The best order of 9 unequal ions in a quartic well

9 classical particles move on the x axis: 7 of kind A (charge q = 1, trap energy 0.25x⁴) and 2 of kind B (charge q = 4, trap energy x⁴). A pair at distance r adds qq′/r. Find the order in the ground state, and enclose its energy E₀.

Bounds, including the cost of other orders, are rounded outwards (lower ones down, upper ones up), and the closest rival's energy down and its slack up. Percentages come from the printed bounds.

In a fixed order each pair energy is convex in x′ − x, so it lies above its tangent at trial positions, a constant force qq′/r². The particles then decouple. With G the net force on one from the others, minimizing qx⁴/4 − Gx gives E ≥ E_trial − Σ [qx⁴/4 − Gx + ¾(G⁴/q)^(1/3)] for that whole order. Take AABAAAABA at −2.179, −1.76, −1.107, −0.436, −0.035, 0.357, 0.752, 1.411, 2.124. For each later particle, a row gives the distance, the pair energy and the force on that particle.
A₁ | 0.419, 2.38663, 5.696 | 1.072, 3.73134, 3.4807 | 1.743, 0.57372, 0.3292 | 2.144, 0.46642, 0.2175 | 2.536, 0.39432, 0.1555 | 2.931, 0.34118, 0.1164 | 3.59, 1.11421, 0.3104 | 4.303, 0.2324, 0.054
A₂ | 0.653, 6.12557, 9.3807 | 1.324, 0.75529, 0.5705 | 1.725, 0.57971, 0.3361 | 2.117, 0.47237, 0.2231 | 2.512, 0.39809, 0.1585 | 3.171, 1.26143, 0.3978 | 3.884, 0.25747, 0.0663
B₃ | 0.671, 5.96125, 8.8841 | 1.072, 3.73134, 3.4807 | 1.464, 2.73224, 1.8663 | 1.859, 2.15169, 1.1574 | 2.518, 6.35425, 2.5235 | 3.231, 1.23801, 0.3832
A₄ | 0.401, 2.49377, 6.2189 | 0.793, 1.26103, 1.5902 | 1.188, 0.84175, 0.7085 | 1.847, 2.16567, 1.1725 | 2.56, 0.39063, 0.1526
A₅ | 0.392, 2.55102, 6.5077 | 0.787, 1.27065, 1.6145 | 1.446, 2.76625, 1.913 | 2.159, 0.46318, 0.2145
A₆ | 0.395, 2.53165, 6.4092 | 1.054, 3.79507, 3.6006 | 1.767, 0.56593, 0.3203
A₇ | 0.659, 6.0698, 9.2106 | 1.372, 0.72886, 0.5312
B₈ | 0.713, 5.6101, 7.8683
particle | G | qx³ | slack
A₁ | −10.3597 | −10.346 | 6.60×10⁻⁶
A₂ | −5.437 | −5.4518 | 1.18×10⁻⁵
B₃ | −5.4338 | −5.4263 | 1.92×10⁻⁶
A₄ | −0.0589 | −0.0829 | 0.000541
A₅ | 0.0035 | −4×10⁻⁵ | 0.000521
A₆ | 0.0127 | 0.0455 | 0.00175
A₇ | 0.4227 | 0.4253 | 1.93×10⁻⁶
B₈ | 11.2601 | 11.2368 | 1.14×10⁻⁵
A₉ | 9.5904 | 9.5822 | 2.51×10⁻⁶
The rows' pair energies sum to 9.24022 + 9.84993 + 22.16878 + 7.15285 + 7.0511 + 6.89265 + 6.79866 + 5.6101, and the trap adds 18.68142. The minimum for AABAAAABA is therefore in [93.4428, 93.4458].

trial for AABAAAABA | lower | upper | gap/E₀
equal spacing 0.5 from −2.1, matched to the equilibrium | 33 | 98 | 70%
equilibrium rounded to 0.1 | 88.9 | 93.7 | 5.1%
equilibrium rounded to 0.01 | 92.80 | 93.45 | 0.70%
equilibrium rounded to 0.001 | 93.4428 | 93.4458 | 0.0032%

The closest rival, ABAAAAABA, taken at −2.132, −1.422, −0.771, −0.382, 0, 0.382, 0.771, 1.422, 2.132, has the unbalanced forces 0.0209, −0.0339, 0.0227, −0.0167, 0, 0.0167, −0.0227, 0.0339, −0.0209, so it can't go below its energy less its slack, 93.4619 − 0.0010 = 93.4609. Certifying all 20 orders (up to reflection) at their equilibria, in interval arithmetic, took 0.04 s. The table has the lowest 14 and the highest two.
rank | order | spacings | E, at least
1 | AABAAAABA | 0.42, 0.65, 0.67, 0.40, 0.39, 0.40, 0.66, 0.71 | 93.44568
2 | ABAAAAABA | 0.71, 0.65, 0.39, 0.38, 0.38, 0.39, 0.65, 0.71 | 93.4618
3 | AABAAABAA | 0.42, 0.66, 0.68, 0.41, 0.41, 0.68, 0.66, 0.42 | 93.4695
4 | AAABAAABA | 0.40, 0.38, 0.64, 0.69, 0.41, 0.40, 0.67, 0.72 | 93.776
5 | AAABAABAA | 0.41, 0.38, 0.65, 0.71, 0.43, 0.70, 0.66, 0.42 | 93.852
6 | AABAAAAAB | 0.42, 0.65, 0.66, 0.39, 0.38, 0.38, 0.38, 0.64 | 94.133
7 | ABAAAAAAB | 0.71, 0.64, 0.38, 0.38, 0.37, 0.37, 0.38, 0.64 | 94.183
8 | AAAABAABA | 0.40, 0.37, 0.37, 0.65, 0.71, 0.42, 0.68, 0.72 | 94.202
9 | AAABABAAA | 0.41, 0.38, 0.65, 0.74, 0.74, 0.65, 0.38, 0.41 | 94.328
10 | AAAABABAA | 0.40, 0.37, 0.38, 0.66, 0.74, 0.72, 0.66, 0.42 | 94.365
11 | AAABAAAAB | 0.40, 0.38, 0.64, 0.68, 0.40, 0.38, 0.39, 0.65 | 94.426
12 | AAAAABABA | 0.40, 0.36, 0.36, 0.38, 0.68, 0.72, 0.70, 0.72 | 94.54
13 | AAAABAAAB | 0.40, 0.36, 0.37, 0.65, 0.69, 0.40, 0.39, 0.65 | 94.80
14 | AAAAAABBA | 0.40, 0.36, 0.36, 0.37, 0.39, 0.69, 1.04, 0.72 | 94.85
19 | AAAAAABAB | 0.40, 0.36, 0.35, 0.36, 0.39, 0.68, 0.70, 0.68 | 95.17
20 | AAAAAAABB | 0.39, 0.36, 0.35, 0.36, 0.37, 0.39, 0.68, 1.01 | 95.29
The first equilibrium's energy is at most 93.44569. So 93.44568 ≤ E₀ ≤ 93.44569, and the ground state is AABAAAABA. Any inequivalent order costs at least 0.016 more, about 0.017% of E₀.